Bose–Hubbard model on the honeycomb lattice with second neighbours at fixed chemical potential: moment bootstrap

Each site of the infinite honeycomb lattice with second neighbours (short bonds to first and long bonds to second neighbours) holds any number of bosons, n = b†b. A site has 3 short bonds and 6 long bonds.
H = −Σ_short (b_i†b_j + h.c.) − ¼ Σ_long (b_i†b_j + h.c.) + 15 Σ n_i(n_i − 1) − 42 Σ n_i.
Bound e, the lowest energy per site over all particle numbers.

Bounds and proved ranges are rounded outwards (lower ends down, upper ends up). Gaps come from the rounded bounds.

For a first lower bound, dropping (b_i − b_j)†(b_i − b_j) ≥ 0 from every bond leaves 15n(n − 1) − (93/2)n on each site. For n = 0, 1, 2, … this convex function starts 0, −93/2, −63, −99/2, −6, so e ≥ −63.

Trial states give the upper bounds −54.69 from a mean-field product with ⟨n⟩ = 1.99 and |⟨b⟩| = 0.89; −54.82 from a product of clusters of 4 sites.

The bootstrap works with the moments of a large periodic lattice's ground state, which stays a ground state when averaged over the space group, complex conjugation and the global phase. Let 1 be a neighbour of site 0 across a short bond and 2 be a neighbour across a long bond, and average over the choices. Then
e = −42⟨n⟩ + 15⟨b†²b²⟩ − 3⟨b₀†b₁⟩ − (3/2)⟨b₀†b₂⟩.
Minimizing this under constraints that the ground state obeys gives a lower bound. For any operators O, the matrix ⟨O†O′⟩ is positive (positivity), and ⟨[H, O]⟩ = 0 (stationarity). As no O can lower the energy, the matrix G(O, O′) = ½⟨O†[H, O′] + O′†[H, O]⟩ is positive too (stability). For example,
G(b, b) = 42⟨n⟩ − 30⟨b†²b²⟩ + 3⟨b₀†b₁⟩ + (3/2)⟨b₀†b₂⟩
G(b†, b†) = −42 + 18⟨n⟩ + 30⟨b†²b²⟩ − 3⟨b₀†b₁⟩ − (3/2)⟨b₀†b₂⟩
G(n, n) = 3⟨b₀†b₁⟩ + (3/2)⟨b₀†b₂⟩
G(b², b²) = 54⟨b†²b²⟩ − 60⟨b†³b³⟩ + 6⟨b₀†²b₀b₁⟩ + 3⟨b₀†²b₀b₂⟩
G(b†b², b†b²) = 12⟨b†²b²⟩ − 48⟨b†³b³⟩ − 30⟨b†⁴b⁴⟩ + 6⟨b₀†²b₀b₁⟩ + 3⟨b₀†²b₀b₂⟩ + 3⟨b₀†³b₀²b₁⟩ + (3/2)⟨b₀†³b₀²b₂⟩
G(b†², b†²) = −108 + 144⟨n⟩ + 306⟨b†²b²⟩ + 60⟨b†³b³⟩ − 12⟨b₀†b₁⟩ − 6⟨b₀†b₂⟩ − 6⟨b₀†²b₀b₁⟩ − 3⟨b₀†²b₀b₂⟩
G(b, b†b²) = 12⟨b†²b²⟩ − 30⟨b†³b³⟩ + 3⟨b₀†²b₀b₁⟩ + (3/2)⟨b₀†²b₀b₂⟩

The first rung is positivity for the operators 1, b₀², b₀³, and b, b† and n on site 0 and its 9 neighbours. Later rungs add stationarity and stability, which grow with the moments in use, and these groups of operators with their adjoints (not counting any that the first rung has):
hops (18 operators): b_i†b_j, n_j on bonds at site 0
cubics (92 operators): b_i, n_i b_i, n_i b_j, b_i†b_j² on the hops' bonds
pairs (37 operators): b_i², b_i b_j there
quartics (55 operators): b_i†²b_i², b_i†²b_i b_j, n_i n_j there
integers: ⟨O†(n₀ − m)(n₀ − m − 1)O′⟩ is positive, for m = 0…3 and O of degree 2 or less
Each dual certificate is checked in interval arithmetic. Its residual is controlled by a priori bounds ⟨b†ᵏbᵏ⟩ ≤ 2.6, 4.0, 4.4, 2.9, … for k = 1, 2, …, which follow from G(bᵏ, bᵏ) ≥ 0.

Each row keeps the earlier constraints. Where there was a choice, the first column shows the gap that each candidate would leave, and the best was taken. Gaps to −54.82 are relative to the size of the best trial state's hopping energy, which is 3.54.
gap if added | added | moments | largest matrix | e ≥ | gap | seconds (other candidates excluded)
– | first rung | 15 | 11 | −63.04 | 232% | 0.02
– | stationarity and stability | 27 | 11 | −63.04 | 232% | 0.02
hops 39%, cubics 95%, pairs 232%, quartics 88%, integers 231% | hops | 261 | 29 | −56.19 | 39% | 0.2
cubics 35%, pairs 38%, quartics 26%, integers 39%* | quartics | 726 | 84 | −55.73 | 26% | 1
cubics 23%, pairs 26%, integers 25% | cubics | 2051 | 84 | −55.65 | 23% | 19
pairs 23%, integers 23% | integers | 2051 | 84 | −55.64 | 23% | 18
– | pairs | 2051 | 84 | −55.64 | 23% | 20
The last rung has 117 stationarity equations. Its gap is 47% without stability, 35%* without quartics, 27% without hops, 25% without cubics, 24% without stationarity and still 23% without integers or without pairs. An asterisk means that the solver stalled short of the optimum, and the entry is the best that was certified with those constraints or some of them.

Some optimal moments of the first and last rungs follow. They are uncertified, and quantities at an optimum use their unrounded values. Extremizing a moment on the last rung, with the energy held below the best trial state's, proves a range for it. A dash marks a first-rung moment that isn't in e, or a range that wasn't calculated.
moment | first rung | last rung | proved range
⟨n⟩ | 2.05 | 1.97 | 1.83 to 2.10
⟨b†²b²⟩ | 2.15 | 2.11 | 1.76 to 2.52
⟨b₀†b₁⟩ | 2.05 | 0.99 | 0.37 to 1.29
⟨b₀†b₂⟩ | 2.050 | 0.909 | –
⟨n₀n₁⟩ | – | 3.860 | –
⟨b†³b³⟩ | – | 0.497 | –
At the last optimum, G(b, b†b²)² ≤ G(b, b) G(b†b², b†b²) reads 17.0² ≤ 24.1 × 15.6. The bounds leave open whether the density is exactly 2. In all, −55.64 ≤ e ≤ −54.82. Fitted to the last rung's moments, the operator A ≈ b₀ − 2.65n₀b₀ − 0.025 Σ_short b_j − 0.01 Σ_long b_j − 0.17n₀ Σ_short b_j − 0.16n₀ Σ_long b_j + 0.78 Σ_short n_j b_j + 0.28 Σ_long n_j b_j has ⟨A†A⟩ = 0.014 before rounding, against 2.0 for its first term alone, so its square is a nearly tight constraint.

With stationarity, stability, hops, quartics and cubics added, at other chemical potentials:
coefficient of Σ n | e ≥ | trial state's e | ⟨n⟩
−27 | −29.14 | −28.63 | 1.21 to 1.64
−69/2 | −41.54 | −40.62 | 1.54 to 1.97
−99/2 | −71.30 | −70.34 | 1.99 to 2.43
−57 | −88.86 | −87.63 | 2.23 to 2.69